Moment bounds for a square of two-orbital ions with 12 electrons

The cluster has eight orbitals and 12 electrons, with model parameters in eV:
- ions A, C and D: orbitals a and b at ε = 0, with b raised by 0.5; U = 4, J = 0.8
- ion B: orbitals a and b at ε = 0, with b raised by 0.5; U = 4, J = 0.8
Each atom has Σ εᵢnᵢ + U Σ nᵢ↑nᵢ↓, plus Kanamori's (U − 5J/2)nᵢnⱼ − 2J Sᵢ·Sⱼ + J(c†ᵢ↑c†ᵢ↓cⱼ↓cⱼ↑ + h.c.) for each pair of its orbitals. The hopping −t Σσ (c†ᵢσ cⱼσ + h.c.) has t = 0.6 for A(a)–B(a), B(a)–C(a), C(a)–D(a) and A(a)–D(a); t = 0.3 for A(b)–B(b), B(b)–C(b), C(b)–D(b) and A(b)–D(b).

E(S) is this finite model's lowest energy with total spin S, measured from 34 eV, the rounded minimum without hopping. Do high-degree operators on single atoms or bilinears between atoms give the better lower bound?

Bounds are rounded outwards (lower ones down, upper ones up, after a tiny safety margin that can shift even round values). Gaps and percentages come from the printed numbers, and those marked ≤ are rounded up.

Writing n(s) for n electrons with spin s, the interacting atoms have these lowest energies at and near their fillings:
- A, B, C and D: 2(0) at 3.557; 2(1) at 2.1; 3(1/2) at 8.5; 4(0) at 17

Without hopping, a lowest state has 3(1/2) on A, 3(1/2) on B, 3(1/2) on C and 3(1/2) on D, at 8.5 + 8.5 + 8.5 + 8.5. With it, numerical eigenvectors give E(0) ≤ −0.5236, E(1) ≤ −0.3815 and E(2) ≤ −0.3842. For certified lower bounds we minimize ⟨H⟩ over symmetric moments that make ⟨X†Y⟩ positive semidefinite for X and Y in one list for the whole cluster, in a state annihilated by Σnᵢ − 12, by the total Sᶻ − S and S⁺, and by operators that lead to an impossible sector. The list always has 1, c, c† and the bilinears within each atom.

One route adds the bilinears between atoms, which gives the D, Q and G conditions. The other makes each interacting atom's density matrix positive, and adds the spin-½ parts of its cubic operators c†cc and quintic ones c†c†ccc, with adjoints, in which just one orbital, a hopping one, appears an odd number of times. For example, with A's orbitals numbered in order, the commutator of c₁↑ with that atom's energy is 4n₁↓c₁↑ + 1.6n₂↑c₁↑ + 2.4n₂↓c₁↑ − 0.8S⁻₂c₁↓ + 0.8c†₁↓c₂↓c₂↑. Spin dressing adds Sᶻc↑ + S⁻c↓, with an ion's spin and another atom's hopping electron.

constraints | moments for each S | seconds | E(0) ≥ | E(1) ≥ | E(2) ≥ | gap/|E(0)|
atomic density matrices | 44, 85, 85 | 0.3 | −2.601 | −2.001 | −1.301 | 397%
those + cubic | 100, 197, 197 | 0.9 | −1.073 | −0.915 | −0.4467 | 105%
those + cubic + quintic | 220, 437, 437 | 1.6 | −0.918 | −0.841 | −0.4467 | 75%
DQG | 114, 260, 260 | 0.8 | −0.683 | −0.493 | −0.3917 | 30%
DQG + atomic density matrices | 117, 265, 265 | 2.1 | −0.683 | −0.493 | −0.3917 | 30%
both routes | 277, 585, 585 | 4.5 | −0.660 | −0.490 | −0.3899 | 26%
both + spin dressing | 365, 773, 773 | 11 | −0.648 | −0.483 | −0.3854 | 24%

For the singlet, which hopping takes down to −0.524 eV, the atomic route leaves 2.5 times the gap that DQG does. The trial states put the quintet 139.4 meV above the singlet, and the table proves at least 138.2 meV. These are some uncertified optimal moments for S = 0, each rounded on its own, where a hop is Σσ (c†c + h.c.).

mean of | first row | with cubic | DQG | last row | trial state, symmetrized
electrons in A(a) | 1.500 | 1.598 | 1.520 | 1.533 | 1.502
electrons in A(b) | 1.500 | 1.402 | 1.480 | 1.467 | 1.498
spin squared on A | 0.750 | 0.761 | 0.781 | 0.773 | 0.763
hop A(a)–B(a) | 1.000 | 0.688 | 0.735 | 0.720 | 0.758
hop A(b)–B(b) | 1.000 | 0.797 | 0.716 | 0.694 | 0.696
spin product of A and B | −0.476 | −0.301 | −0.201 | −0.171 | −0.192

Scaling every hopping changes the comparison as follows, leaving out rows with a trial energy above −0.005 eV.

S | factor | E(S) ≤ | with cubic | gap | DQG | gap
0 | 0.25 | −0.01737 | −0.0232 | 34% | −0.01762 | 1.4%
0 | 0.5 | −0.0689 | −0.1037 | 51% | −0.0717 | 4.1%
0 | 2 | −3.5240 | −4.035 | 15% | −3.647 | 3.5%
0 | 4 | −10.2408 | −10.691 | 4.4% | −10.3015 | 0.59%
1 | 0.25 | −0.011630 | −0.0134 | 15% | −0.011632 | ≤0.02%
1 | 0.5 | −0.046638 | −0.0829 | 78% | −0.046669 | 0.066%
1 | 2 | −2.7812 | −3.429 | 23% | −2.8659 | 3.0%
1 | 4 | −8.4522 | −9.000 | 6.5% | −8.4922 | 0.47%
2 | 2 | −2.0301 | −2.148 | 5.8% | −2.0334 | 0.16%
2 | 4 | −5.56048 | −5.717 | 2.8% | −5.56093 | ≤0.01%